Three lower bounds compared for a three-term power-law potential in three dimensions

(a) A particle in three dimensions has H = −∇² + V with V = 4r³ + 9r² − 16/r (ħ²/2m = 1). E₀ is its lowest energy. Bound E₀ by a solvable potential, by a factorization and by Temple's inequality.
(b) E₀ is its lowest energy with angular momentum ℓ = 1. The rest is as in (a).

Bounds are rounded outwards (lower ones down, upper ones up), and energy variances are rounded up. Gaps, percentages and ratios of misses come from the rounded numbers as printed.

(a) The ground state has no node, so work among radial states. Here ∇²ψ = ψ″ + 2ψ′/r, with weight r².

The Coulomb potential V₀ = −402/(25r) has levels eₙ = −40401/(625(n + 1)²). Since
  r(V − V₀ − 7/10) = 4r⁴ + 9r³ − 7r/10 + 2/25 = (r − 1/6)²(4r² + 234r/25 + 72/25) + 73r³/75 + 29r²/225 ≥ 0
min–max gives E₀ ≥ −40401/625 + 7/10 = −79927/1250.

For real W(r), integrating ‖ψ′ + Wψ‖² by parts gives H = A†A + U, with A = d/dr + W and U = V + div W − W², where div W = W′ + 2W/r (it is enough to treat ψ that vanish near r = 0). As A†A ≥ 0, E₀ ≥ inf U, and a number lies under U if the difference can be written with no negative term. With W = br + a, U = 4r³ + (9 − b²)r² − 2abr + 3b − a² + (2a − 16)/r, and inf U is largest near a = 8.00 and b = 0.235. For W = r/4 + 8,
  div W = 3/4 + 16/r and W² = r²/16 + 4r + 64
  U = 4r³ + 143r²/16 − 4r − 253/4
  U + 191/3 = 4r³ + 143r²/16 − 4r + 5/12 = (r − 1/5)²(4r + 125/12) + 29r²/240 + r/150 ≥ 0
so E₀ ≥ −191/3 > −63.6667.

Let E₁ be the next level in this sector. The Coulomb potential V₀ = −18/r has levels eₙ = −81/(n + 1)². Since
  r(V − V₀ − 23/4) = 4r⁴ + 9r³ − 23r/4 + 2 = (r − 1/2)²(4r² + 9r + 8) + 4r³ ≥ 0
min–max gives E₁ ≥ −81/4 + 23/4 = −29/2. If E₁ ≥ ρ, then (H − E₀)(H − ρ) ≥ 0, so a state of mean energy η < ρ and variance σ² gives Temple's bounds η − σ²/(ρ − η) ≤ E₀ ≤ η.

For ψ = φ = e^(−8r), (H + 64)ψ = (4r³ + 9r²)φ. Averaging over the normalized φ², ⟨rⁿ⁺¹⟩/⟨rⁿ⟩ = (n + 3)/16, so ⟨r²⟩ = 3/64, ⟨r³⟩ = 15/1024, ⟨r⁴⟩ = 45/8192, ⟨r⁵⟩ = 315/131072 and ⟨r⁶⟩ = 315/262144. Then
  (ψ, (H + 64)ψ) = ⟨4r³ + 9r²⟩ = 15/256 + 27/64 = 123/256
  ‖(H + 64)ψ‖² = ⟨16r⁶ + 72r⁵ + 81r⁴⟩ = 315/16384 + 2835/16384 + 3645/8192 = 1305/2048
so η = −64 + 123/256 = −16261/256 and σ² = 1305/2048 − (123/256)² < 0.407. Thus E₀ ≥ −16261/256 − 0.407/(−29/2 + 16261/256) > −63.5279.

So −63.5279 ≤ E₀ ≤ −63.5195, a gap of 0.013% of the kinetic energy (65.0). Numerically (uncertified) E₀ ≈ −63.52681. On the same scale the lower bounds −63.9416, −63.6667 and −63.5279 miss it by 0.64%, 0.22% and 0.0017%, and the upper by 0.011%. Here Temple's inequality comes 0.13989/0.00109 ≈ 128 times closer than the factorization.

(b) Writing ψ = rYf(r), with Y a spherical harmonic, makes f a radial function in 5 dimensions, with ∇²f = f″ + 4f′/r and weight r⁴.

The Coulomb potential V₀ = −18/r has levels eₙ = −81/(n + 2)². Since
  r(V − V₀ − 13/2) = 4r⁴ + 9r³ − 13r/2 + 2 = r(r − 1/2)²(4r + 13) + 12(r − 13/32)² + 5/256 ≥ 0
min–max gives E₀ ≥ −81/4 + 13/2 = −55/4.

For real W(r), integrating ‖f′ + Wf‖² by parts gives H = A†A + U, with A = d/dr + W and U = V + div W − W², where div W = W′ + 4W/r (it is enough to treat f that vanish near r = 0). With W = kr + b + a/r, U = 4r³ + (9 − k²)r² − 2bkr − 2ak − b² + 5k + (−2ab + 4b − 16)/r + (3a − a²)/r², and inf U is largest near a = 0.0711, b = 3.50 and k = 2.12. For W = 13r/6 + 7/2 + 1/(15r),
  div W = 65/6 + 14/r + 1/(5r²) and W² = 169r²/36 + 91r/6 + 2257/180 + 7/(15r) + 1/(225r²)
  U = 4r³ + 155r²/36 − 91r/6 − 307/180 − 37/(15r) + 44/(225r²)
  r²(U + 5399/450) = 4r⁵ + 155r⁴/36 − 91r³/6 + 9263r²/900 − 37r/15 + 44/225 = (r − 1/5)²[(r − 2/3)²(4r + 10191/940) + (1681/4230)(r − 74/205)²] + 7/9375 ≥ 0
so E₀ ≥ −5399/450 > −11.998.

The Coulomb potential V₀ = −24/r has levels eₙ = −144/(n + 2)². Since
  r(V − V₀ − 137/8) = 4r⁴ + 9r³ − 137r/8 + 8 = 4(r² + 9r/8 − 6/5)² + (363/80)(r − 23/33)² + 43/1200 ≥ 0
min–max gives E₁ ≥ −16 + 137/8 = 9/8.

For f = (1 + 3r)φ with φ = e^(−6r), (H + 12)f = (12r⁴ + 31r³ + 9r² − 72r + 36 − 4/r)φ. Averaging over the normalized φ², ⟨rⁿ⁺¹⟩/⟨rⁿ⟩ = (n + 5)/12, so ⟨1/r²⟩ = 12, ⟨1/r⟩ = 3, ⟨r⟩ = 5/12, ⟨r²⟩ = 5/24, ⟨r³⟩ = 35/288, ⟨r⁴⟩ = 35/432, ⟨r⁵⟩ = 35/576, ⟨r⁶⟩ = 175/3456, ⟨r⁷⟩ = 1925/41472 and ⟨r⁸⟩ = 1925/41472. Then
  ‖f‖² = ⟨9r² + 6r + 1⟩ = 15/8 + 5/2 + 1 = 43/8
  (f, (H + 12)f) = ⟨36r⁵ + 105r⁴ + 58r³ − 207r² + 36r + 24 − 4/r⟩ = 35/16 + 1225/144 + 1015/144 − 345/8 + 15 + 24 − 12 = 233/144
  ‖(H + 12)f‖² = ⟨144r⁸ + 744r⁷ + 1177r⁶ − 1170r⁵ − 3519r⁴ + 840r³ + 5584r² − 5256r + 1872 − 288/r + 16/r²⟩ = 1925/288 + 59675/1728 + 205975/3456 − 2275/32 − 13685/48 + 1225/12 + 3490/3 − 2190 + 1872 − 864 + 192 = 69245/3456
so η = −12 + (233/144)/(43/8) = −9055/774 and σ² = (69245/3456)/(43/8) − (233/774)² < 3.64. Thus E₀ ≥ −9055/774 − 3.64/(9/8 + 9055/774) > −11.983.

So −11.983 ≤ E₀ ≤ −11.698, a gap of 1.2% of the kinetic energy (22.9). Numerically (uncertified) E₀ ≈ −11.7618. On the same scale the lower bounds −13.750, −11.998 and −11.983 miss it by 8.7%, 1.0% and 0.97%, and the upper by 0.28%.